Casimir inequalities for a spin-(½, 5/2, ½, ½) Heisenberg strip with four sites, two pentagons and one hexagon per cell

Each cell n ∈ ℤ has spins aₙ, bₙ, cₙ and dₙ of lengths ½, 5/2, ½ and ½ (ħ = 1), and

H = Σₙ [2 (aₙ·bₙ + cₙ·bₙ₊₁ + dₙ·cₙ₊₁) + 3 (aₙ·cₙ + aₙ·dₙ + bₙ·aₙ₊₁)].

Bound the ground-state energy per cell, e, in exact rationals by adding angular momenta.

Bounds and percentage ranges are rounded outwards (lower ends down, upper ends up), but a fraction's decimal after ≈ is rounded to the nearest. The gap and percentages come from the printed bounds.

Averaged over n, let x = ⟨aₙ·bₙ⟩, y = ⟨aₙ·cₙ⟩, z = ⟨aₙ·dₙ⟩, u = ⟨bₙ·aₙ₊₁⟩, v = ⟨cₙ·bₙ₊₁⟩ and w = ⟨dₙ·cₙ₊₁⟩, so that e = 2x + 3y + 3z + 3u + 2v + 2w. A block here is two groups of spins, with one coupling inside each and one between them. The pairs in a group of total length A add up to [A(A + 1) − Σs(s + 1)]/2, and groups of lengths A ≥ B have a scalar product in [−B(A + 1), AB]. A block's lowest level is a linear inequality on the means, and a linear program combines these.

Single bonds give x ≥ −7/4, y ≥ −3/4, z ≥ −3/4, u ≥ −7/4, v ≥ −7/4 and w ≥ −3/4, so e ≥ −7/2 − 9/4 − 9/4 − 21/4 − 7/2 − 3/2 = −73/4 = −18.25.

Blocks of three spins:
- a₁·(b₁ + d₁) ≥ −½×(3 + 1), so x + z ≥ −2 (the last optimum had −5/2).
- a₂·(b₁ + b₂) ≥ −½×(5 + 1), so x + u ≥ −3 (was −7/2).
- c₁·(a₁ + b₂) ≥ −½×(3 + 1), so y + v ≥ −2 (was −5/2).
- c₂·(d₁ + a₂) ≥ −½×(1 + 1), so y + w ≥ −1 (was −3/2).
- a₂·(b₁ + d₂) ≥ −½×(3 + 1), so z + u ≥ −2 (was −5/2).
- c₂·(d₁ + b₃) ≥ −½×(3 + 1), so v + w ≥ −2 (was −5/2).
Then e = (x + z) + (x + u) + (3/2)(y + v) + (3/2)(y + w) + 2(z + u) + (1/2)(v + w) ≥ −2 − 3 − 3 − 3/2 − 4 − 1 = −29/2 = −14.5. An optimal point is x = −3/2, y = −1/2, z = −1/2, u = −3/2, v = −3/2, w = −1/2.

Blocks of four spins:
- a₂·(b₁ + b₂ + d₂) ≥ −½×(11/2 + 1), so x + z + u ≥ −13/4 (was −7/2).
- a₂·(b₁ + c₂ + d₂) ≥ −½×(7/2 + 1), so y + z + u ≥ −9/4 (was −5/2).
- c₂·(d₁ + a₂ + b₃) ≥ −½×(7/2 + 1), so y + v + w ≥ −9/4 (was −5/2).
Then e = 2(x + z + u) + (y + z + u) + 2(y + v + w) ≥ −13/2 − 9/4 − 9/2 = −53/4 = −13.25. An optimal point is x = −5/4, y = −1/4, z = −1/4, u = −7/4, v = −5/4, w = −3/4. Such blocks of five or six gain nothing in x, y, z, u, v and w alone.

All two-group blocks of up to six among seven consecutive spins (ordered a₁, b₁, c₁, d₁, a₂, …), with 24 unknowns, give e ≥ −12.2247 from 22 inequalities, a separate certificate that is not printed.

From above, take products of blocks in which two groups at full length are coupled to their least total spin. The projection theorem gives the moments, and a bond between blocks has their product. Periods of 1 and 2 cells were searched.
- Single spins, repeated every cell: point a₁, c₁ up and b₁, d₁ down. Then x = −5/4, y = 1/4, z = −1/4, u = −5/4, v = −5/4 and w = −1/4, so e ≤ −37/4 = −9.25.
- Pairs, repeated every cell: couple b₂ with c₁ to total spin 2, pointing down, so that ⟨c₁·b₂⟩ = −7/4, ⟨bᶻ₂⟩ = −7/3 and ⟨cᶻ₁⟩ = 1/3; point a₁ up and d₁ down. Then x = −7/6, y = 1/6, z = −1/4, u = −7/6, v = −7/4 and w = −1/6, so e ≤ −119/12 ≈ −9.9167.
- Up to five spins, repeated every cell: couple b₂ + d₃ (spin 3) with c₁ + a₃ (spin 1) to total spin 2, pointing up, so that, for example, ⟨c₁·b₂⟩ = −5/3, ⟨c₁·d₃⟩ = −1/3, ⟨bᶻ₂⟩ = 20/9, ⟨dᶻ₃⟩ = 4/9 and ⟨cᶻ₁⟩ = −1/3. Then x = −20/27, y = 1/9, z = −1/3, u = −5/3, v = −5/3 and w = −4/27, so e ≤ −97/9 ≈ −10.7778.

Numerically, locally translation-invariant density matrices on 9 spins certify e ≥ −11.855 (1 s for the best cluster tried), and a matrix-product state of bond dimension 32 certifies e ≤ −11.673 (1 s). The gap between the rational bounds −12.2247 (from all two-group blocks) and −97/9 is 1.45, about 12% of |e| ≈ 11.673. By the numerical bounds, the rational lower bound's own error is 25 to 39% of that gap.

The matrix-product state has x = −1.274, y = 0.106, z = −0.293, u = −1.539, v = −1.662 and w = −0.311 (uncertified). Its excess over −53/4 is the sum of each inequality's slack times its multiplier:

inequality | slack | multiplier | product
x + z + u ≥ −13/4 | 0.144 | 2 | 0.288
y + z + u ≥ −9/4 | 0.524 | 1 | 0.524
y + v + w ≥ −9/4 | 0.383 | 2 | 0.766

These products, from the rounded means, add up to 1.578.

With coupling J on the x, v and w bonds, e = Jx + 3y + 3z + 3u + Jv + Jw. Leaving out the uncoupled pairs, the inequalities above give:

J | optimal x, y, z, u, v, w | e ≥
0 to 3 | −5/4, −1/4, −3/4, −5/4, −7/4, −1/4 | −27/4 − (13/4)J
3 to 12 | −7/4, −1/4, −1/4, −5/4, −5/4, −3/4 | −21/4 − (15/4)J